Temple and Lehmann bounds for a spiked oscillator in two dimensions, |m| = 1

In the continuum in two dimensions, H = −∇² + V(r) (ħ = 1, mass ½), with V(r) = r² + 10/r^(3/2). Bound the lowest level E with |m| = 1, using N-term polynomials in r times r^(3/2) e^(−r) or in r² times r^(3/2) e^(−0.2r²) as reduced radial functions. Errors are relative to the kinetic energy.

Bounds are rounded outwards (lower ones down, upper ones up), and Temple's parameter ρ is rounded down. Errors and the gap come from the printed numbers.

Temple's bound, E ≥ ⟨H⟩ − σ²/(ρ − ⟨H⟩) with σ² = ⟨H²⟩ − ⟨H⟩², follows from (H − E)(H − ρ) ≥ 0. It needs a ρ above ⟨H⟩ and no higher than the rest of this sector's spectrum. Interval arithmetic shows V ≥ 5.123 + 0.573049r². That harmonic potential, a constant plus b²r² with b = 0.757, adds b(4n + 4) to that constant for n nodes. It therefore has its second level at 5.123 + 0.757·8 ≈ 11.179, so take ρ = 11.1. For reference, node counting gives 9.56346 < E < 9.56347, with a kinetic energy near 1.25. The tables give the N-term Ritz upper bound, that state's variance and Temple bound, and Lehmann's lower bound. Brackets give errors from the middle of the node count's interval.

For u = r^(3/2) e^(−r), Hu/u = 10/r^(3/2) + 3/r − 1 + r². ⟨1/r^(3/2)⟩ = √2 √π/4 ≈ 0.626657, ⟨1/r⟩ = 2/3 ≈ 0.666667 and ⟨r²⟩ = 5, so ⟨H⟩ ≈ 12.2666. The square is 100/r³ + 60/r^(5/2) + 9/r² − 20/r^(3/2) − 6/r + 1 + 20√r + 6r − 2r² + r⁴, so ⟨H²⟩ ≈ 133.33 + 50.13 + 6.00 − 12.53 − 4.00 + 1.00 + 27.42 + 12.00 − 10.00 + 52.50 ≈ 255.85 and σ² ≈ 105.4. As ⟨H⟩ isn't below ρ, there is no lower bound yet.
With u normalized and ru added, the matrices of 1, H and H² are S ≈ [[1, 2], [2, 5]], H ≈ [[12.2666, 23.8332], [23.8332, 68.2081]] and G ≈ [[255.849, 351.753], [351.753, 1211.62]]. From the unrounded entries, Ritz's equation is λ² − 34.2081λ + 268.658 ≈ 0.
N | Ritz | its σ² | its Temple bound | Lehmann
1 | 12.27 (217%) | 105 | none | none
2 | 12.22 (213%) | 86.7 | none | none
3 | 10.624 (85%) | 21.2 | −34.0 (3490%) | −27.2 (2940%)
4 | 9.997 (35%) | 23.46 | −11.3 (1670%) | 2.02 (603%)
6 | 9.89 (26%) | 18.0 | −5.0 (1170%) | 4.84 (378%)
8 | 9.632 (5.5%) | 5.90 | 5.61 (316%) | 8.70 (69%)
At N = 8 (80 ms), the Ritz state's innermost 1% of probability carries 48% of σ², and its outermost 1% carries 46%.

For u = r^(3/2) e^(−0.2r²), Hu/u = 10/r^(3/2) + 1.6 + 0.84r². ⟨1/r^(3/2)⟩ ≈ 0.455896 and ⟨r²⟩ = 5, so ⟨H⟩ ≈ 10.35896. The square is 100/r³ + 32/r^(3/2) + 2.56 + 16.8√r + 2.688r² + 0.7056r⁴, so ⟨H²⟩ ≈ 44.8399 + 14.5887 + 2.5600 + 23.9346 + 13.4400 + 26.4600 ≈ 125.8232 and σ² ≈ 18.52. Temple subtracts 18.52/0.7410 ≈ 24.99.
Adding r²u gives S ≈ [[1, 5], [5, 37.5]], H ≈ [[10.359, 53.7468], [53.7468, 475.138]] and G ≈ [[125.823, 617.595], [617.595, 6600.51]]. From the unrounded entries, Ritz's equation is λ² − 26.0905λ + 162.658 ≈ 0. Lehmann's bound, the best Temple bound in the span, is the root below ρ of det(G − ρH − λ(H − ρS)), here λ² − 5.80242λ − 298.338 ≈ 0.
N | Ritz | its σ² | its Temple bound | Lehmann
1 | 10.36 (64%) | 18.5 | −14.7 (1940%) | −14.7 (1940%)
2 | 10.303 (59%) | 21.97 | −17.3 (2150%) | −14.7 (1940%)
3 | 10.09 (42%) | 12.4 | −2.2 (941%) | 2.47 (567%)
4 | 9.802 (19%) | 5.27 | 5.74 (306%) | 7.95 (129%)
6 | 9.590 (2.1%) | 0.740 | 9.09 (38%) | 9.38 (15%)
8 | 9.5648 (0.11%) | 0.0653 | 9.522 (3.3%) | 9.542 (1.7%)
At N = 8 (0.1 s), the Ritz state's innermost 1% of probability carries 42% of σ², and its outermost 1% carries 51%. The node count's ρ = 13.37 would take Lehmann's bound to 9.5620 (0.12%).

With ρ = 11.1, the tables give at best 9.542 ≤ E ≤ 9.5648, a gap of 1.8%.